Spin-polarized electrons in a Landau level at ν = 1/2 with V₁, V₃ and V₅ repulsion: bounds in the thermodynamic limit

Spin-polarized electrons are restricted to a Landau level of the infinite plane, at filling ν = 1/2. Pairs of relative angular momentum m have the energies V₁ = 1, V₃ = 0.5 and V₅ = 0.25, and the others none. The magnetic length is 1. Bound e, the least energy per particle of a translation-invariant state.

Bounds are rounded outwards (lower ones down, upper ones up). Gaps come from the printed numbers.

Uniform Hartree–Fock has e₀ = 2ν Σ V_m = 1.75. Fourier components b_G of the local filling add Σ b_G² U(G)/(2ν), where U = 4 Σ V_m L_m(G²) exp(−G²/2) = (7 − 15 G² + 8 G⁴ − 2 G⁶ + (5/24) G⁸ − (1/120) G¹⁰) exp(−G²/2). These periodic states (the crystals are triangular), averaged over translations, bound e from above. Each shows its first shells with |b_G| > 0.002, with U at the unrounded G, and r collects the other shells and the rounding.
Stripes of wave number 1.25, G ≈ 1.25, 3.75, 6.25: e₀ + 1·[2·0.318²·(−1.544) + 2·0.106²·(−0.547) + 2·0.064²·(−0.001) + r] ≤ 1.425, with r ≈ −0.0006.
Electron crystal, G ≈ 1.90, 3.30, 5.04: e₀ + 1·[6·0.199²·(−1.104) + 6·0.043²·(−0.591) + 12·0.005²·(−0.090) + r] ≤ 1.481, with r ≈ −0.0008.
Two-electron bubbles, G ≈ 1.35, 2.33, 2.69: e₀ + 1·[6·0.173²·(−1.507) + 6·0.045²·(−1.125) + 6·0.068²·(−0.925) + r] ≤ 1.423, with r ≈ −0.0172.
Three-electron bubbles, G ≈ 1.10, 1.90, 2.20: e₀ + 1·[6·0.169²·(−1.395) + 6·0.053²·(−1.104) + 6·0.066²·(−1.135) + r] ≤ 1.448, with r ≈ −0.015.

The pair projector on m has the Fourier transform 4π L_m(q²) exp(−q²/2), with Laguerre's L_m. A positive-definite interaction costs at least its Hartree energy less its self-energy, which for that projector is ν − (−1)^m per particle. Pairs with even m don't occur, so their energies can be changed freely, and the others can be lowered. So use any pair energies w_m with w_m ≤ V_m for odd m and P(x) = Σ w_m L_m(x) ≥ 0 for x = q² ≥ 0. Then e ≥ −(1/2) Σ_even w_m + (3/2) Σ_odd w_m.
With w₀, …, w₄ = 1.969, 1, 0.875, 0.5, 0.25, Σ w_m L_m(x) = 4.594 − 5.25 x + 3.875 x²/2! − 1.5 x³/3! + 0.25 x⁴/4!. An exact root count shows P ≥ 0, with local minima of 0.00025 at q ≈ 1.46 and 0.00025 at q ≈ 3.14. So e ≥ (−1/2)·3.094 + (3/2)·1.5 ≥ 0.703.
With w₀, …, w₆ = 1.621, 1, 0.818, 0.5, 0.404, 0.25, 0.124, Σ w_m L_m(x) = 4.717 − 7.746 x + 9.102 x²/2! − 7.096 x³/3! + 3.514 x⁴/4! − 0.994 x⁵/5! + 0.124 x⁶/6!. An exact root count shows P ≥ 0, with local minima of 3.6×10⁻⁵ at q ≈ 1.30, 0.0010 at q ≈ 2.45 and 0.49 at q ≈ 4.04. So e ≥ (−1/2)·2.967 + (3/2)·1.75 ≥ 1.141.

The table gives the best such bound, with w_m to six places, as more m are used, so its rows are separate certificates that can beat the more coarsely rounded working above. It also describes the dual optimum (uncertified): the rings where P = 0, which carry all its structure factor, and its pairs per particle in each channel, which would be 1 without correlations.
m ≤ | e ≥ | gap | first rings, q | pairs, m = 1, 3, … | time
0 | 0.000 | 435% | – | – | 5 ms
2 | 0.000 | 435% | – | – | 0.2 s
4 | 0.703 | 220% | 1.46, 3.14 | 0.69, 0.03 | 0.2 s
6 | 1.142 | 86% | 1.30, 2.45, 4.04 | 0.68, 0.88, 0.08 | 0.2 s
8 | 1.142 | 86% | 1.30, 2.45, 4.04 | 0.68, 0.88, 0.08, 3.15 | 0.3 s
12 | 1.143 | 86% | 1.30, 2.44, 4.05 | 0.68, 0.90, 0.06, 3.08 | 0.2 s
20 | 1.156 | 82% | 1.26, 2.42, 3.92 | 0.71, 0.88, 0, 2.88 | 0.4 s
32 | 1.157 | 81% | 1.25, 2.43, 3.91 | 0.72, 0.87, 0, 2.88 | 0.7 s
So 1.157 ≤ e ≤ 1.423, with the lower bound from the row m ≤ 32, whose own certificate isn't printed. Gaps are shares of e₀ − 1.423 = 0.327, and include the trial state's error.

Other fillings, with m ≤ 20:
ν | e ≥ | e ≤ | best state tried
1/6 | 0.000 | 0.050 | electron crystal
1/4 | 0.052 | 0.344 | electron crystal
1/3 | 0.417 | 0.749 | two-electron bubbles
2/5 | 0.711 | 0.995 | two-electron bubbles